Effective mass along ∇x from the ground state's density, in a face-centred cubic lattice with space group F4̄3c

In the infinite continuum, H = −∇² + (∇²√ρ)/√ρ has ground state √ρ, where

ρ = 1 − 0.1 C₁ − 0.6 C₂ + 0.15 C₃
C₁ = cos 2x + cos 2y + cos 2z
C₂ = sin 2x sin 2y sin 2z
C₃ = cos 5x cos 3y cos z − cos 5x cos y cos 3z + cyclic

For small k along ∇x the lowest band is φ|k|². Bound φ = m/m*, which is also a mean-field condensate's superfluid fraction at this density. “+ cyclic” adds the two images, under x → y → z → x, of all the terms before it in its sum.

Bounds and percentage ranges are rounded outwards (lower limits down, upper ones up). Percentages come from the printed numbers.

For periodic u, the state √ρ exp(iκ(x + u)) has energy κ²J, where J = ⟨ρ|∇(x + u)|²⟩ is a mean over the cell. The best u is exact to order κ², so φ = min J. Subdividing the cell proves 0.37 ≤ ρ ≤ 1.63, so φ ≥ 0.37. By Cauchy–Schwarz, any conserved current also gives a lower bound. A uniform one gives φ ≥ 1/⟨1/ρ⟩ ≥ 0.89, and straight streamlines (Leggett) the mean of each line's harmonic mean, φ ≥ 0.91. At fixed x, ρ averages to 1 − 0.1 cos 2x, so the best u(x) gives the harmonic mean of that, φ ≤ 0.996.

Any u has a residual r = ∇·ρ∇(x + u), and correcting it would lower J by exactly ⟨r (−∇·ρ∇)⁻¹ r⟩. Replacing ρ there by its extremes puts the minimum between J − R/0.37 and J − R/1.63, where R = ⟨r (−∇²)⁻¹ r⟩. These 27 waves are needed, with −∇²f = tf:

wave | t | mean square
f₁ = sin 2x | 4 | 1/2
f₂ = cos 2x sin 2y sin 2z | 12 | 1/8
f₃ = sin 5x cos 3y cos z − sin 5x cos y cos 3z | 35 | 1/4
f₄ = sin 3x cos 5y cos z − sin 3x cos y cos 5z | 35 | 1/4
f₅ = sin x cos 5y cos 3z − sin x cos 3y cos 5z | 35 | 1/4
f₆ = sin 2y sin 2z | 8 | 1/4
f₇ = cos x sin 3y sin z − cos x sin y sin 3z | 11 | 1/4
f₈ = sin 4x | 16 | 1/2
f₉ = cos 3x sin 3y sin z − cos 3x sin y sin 3z | 19 | 1/4
f₁₀ = cos 4x sin 2y sin 2z | 24 | 1/8
f₁₁ = cos 2x sin 4y sin 2z + cos 2x sin 2y sin 4z | 24 | 1/4
f₁₂ = sin 4x cos 4y + sin 4x cos 4z | 32 | 1/2
f₁₃ = cos 5x sin 3y sin z − cos 5x sin y sin 3z | 35 | 1/4
f₁₄ = cos 3x sin 5y sin z − cos 3x sin y sin 5z | 35 | 1/4
f₁₅ = cos x sin 5y sin 3z − cos x sin 3y sin 5z | 35 | 1/4
f₁₆ = cos 3x sin 5y sin 3z − cos 3x sin 3y sin 5z | 43 | 1/4
f₁₇ = sin 4x cos 4y cos 4z | 48 | 1/8
f₁₈ = cos x sin 7y sin z − cos x sin y sin 7z | 51 | 1/4
f₁₉ = cos 7x sin 3y sin z − cos 7x sin y sin 3z | 59 | 1/4
f₂₀ = cos 3x sin 7y sin z − cos 3x sin y sin 7z | 59 | 1/4
f₂₁ = cos x sin 7y sin 3z − cos x sin 3y sin 7z | 59 | 1/4
f₂₂ = cos 7x sin 5y sin z − cos 7x sin y sin 5z | 75 | 1/4
f₂₃ = cos 5x sin 7y sin z − cos 5x sin y sin 7z | 75 | 1/4
f₂₄ = cos x sin 7y sin 5z − cos x sin 5y sin 7z | 75 | 1/4
f₂₅ = cos 7x sin 5y sin 3z − cos 7x sin 3y sin 5z | 83 | 1/4
f₂₆ = cos 5x sin 7y sin 3z − cos 5x sin 3y sin 7z | 83 | 1/4
f₂₇ = cos 3x sin 7y sin 5z − cos 3x sin 5y sin 7z | 83 | 1/4

∇x·∇C₁ = −2 f₁, ∇x·∇C₂ = 2 f₂ and ∇x·∇C₃ = −5 f₃ + 3 f₄ − f₅. So u = 0 has r = 0.2 f₁ − 1.2 f₂ − 0.75 f₃ + 0.45 f₄ − 0.15 f₅ and R = 0.2²×(1/2)/4 + 1.2²×(1/8)/12 + 0.75²×(1/4)/35 + 0.45²×(1/4)/35 + 0.15²×(1/4)/35 ≈ 0.025625, giving 0.930 ≤ φ ≤ 0.985. Next vary u in f₂.

−∇·(C₁∇f₂) = 4 f₆ + 8 f₁₀ + 8 f₁₁
−∇·(C₂∇f₂) = f₈ − 2 f₁₂ + 3 f₁₇
−∇·(C₃∇f₂) = −(3/2) f₇ − (1/2) f₉ + (3/4) f₁₃ + (3/4) f₁₄ + (3/4) f₁₅ + (5/2) f₁₆ − (7/2) f₁₈ + (9/4) f₁₉ − (9/4) f₂₀ − (9/4) f₂₁ + (13/4) f₂₂ − (13/4) f₂₃ + (13/4) f₂₄ + (15/4) f₂₅ − (15/4) f₂₆ + (15/4) f₂₇

With coefficient c₂, J = 1 + 0.3 c₂ + 1.5 c₂². Near its minimum, u = −0.1 f₂ has J ≈ 0.9850 and
r = 0.2 f₁ − 0.75 f₃ + 0.45 f₄ − 0.15 f₅ − 0.04 f₆ − 0.0225 f₇ − 0.06 f₈ − 0.0075 f₉ − 0.08 f₁₀ − 0.08 f₁₁ + 0.12 f₁₂ + 0.01125 f₁₃ + 0.01125 f₁₄ + 0.01125 f₁₅ + 0.0375 f₁₆ − 0.18 f₁₇ − 0.0525 f₁₈ + 0.03375 f₁₉ − 0.03375 f₂₀ − 0.03375 f₂₁ + 0.04875 f₂₂ − 0.04875 f₂₃ + 0.04875 f₂₄ + 0.05625 f₂₅ − 0.05625 f₂₆ + 0.05625 f₂₇.
Then R ≈ 0.0113 (its largest parts being 44% from f₁, 36% from f₃ and 13% from f₄), so 0.954 ≤ φ ≤ 0.979. The best u has the symmetry of ∇x·∇ρ, and all such waves up to a cutoff give:

symmetrized waves in u | J ≤ | φ ≥ | φ ≤ | width/(1 − φ) | time
27 with t ≤ 35 | 0.9734 | 0.9718 | 0.9731 | 4.8% | 6 ms
64 with t ≤ 59 | 0.97314 | 0.97215 | 0.97292 | 2.8% | 2 ms
148 with t ≤ 107 | 0.97280 | 0.97258 | 0.97275 | 0.62% | 7 ms
296 with t ≤ 171 | 0.972715 | 0.972686 | 0.972709 | 0.084% | 16 ms

So 1.028056 ≤ m*/m ≤ 1.028082. Second order in ρ − 1 gives 1 − 0.025625, which is provably too high, by 6.1% to 6.2% of 1 − φ.

Changing the modulation gives:

ρ | second order | certified φ
1 − 0.05 C₁ − 0.3 C₂ + 0.075 C₃ | 0.9936 | [0.9934, 0.9935]
1 − 0.6 C₂ + 0.15 C₃ | 0.9794 | [0.9784, 0.9785]
1 − 0.1 C₁ + 0.15 C₃ | 0.9894 | [0.9888, 0.9889]
1 − 0.1 C₁ − 0.6 C₂ | 0.9800 | [0.9792, 0.9793]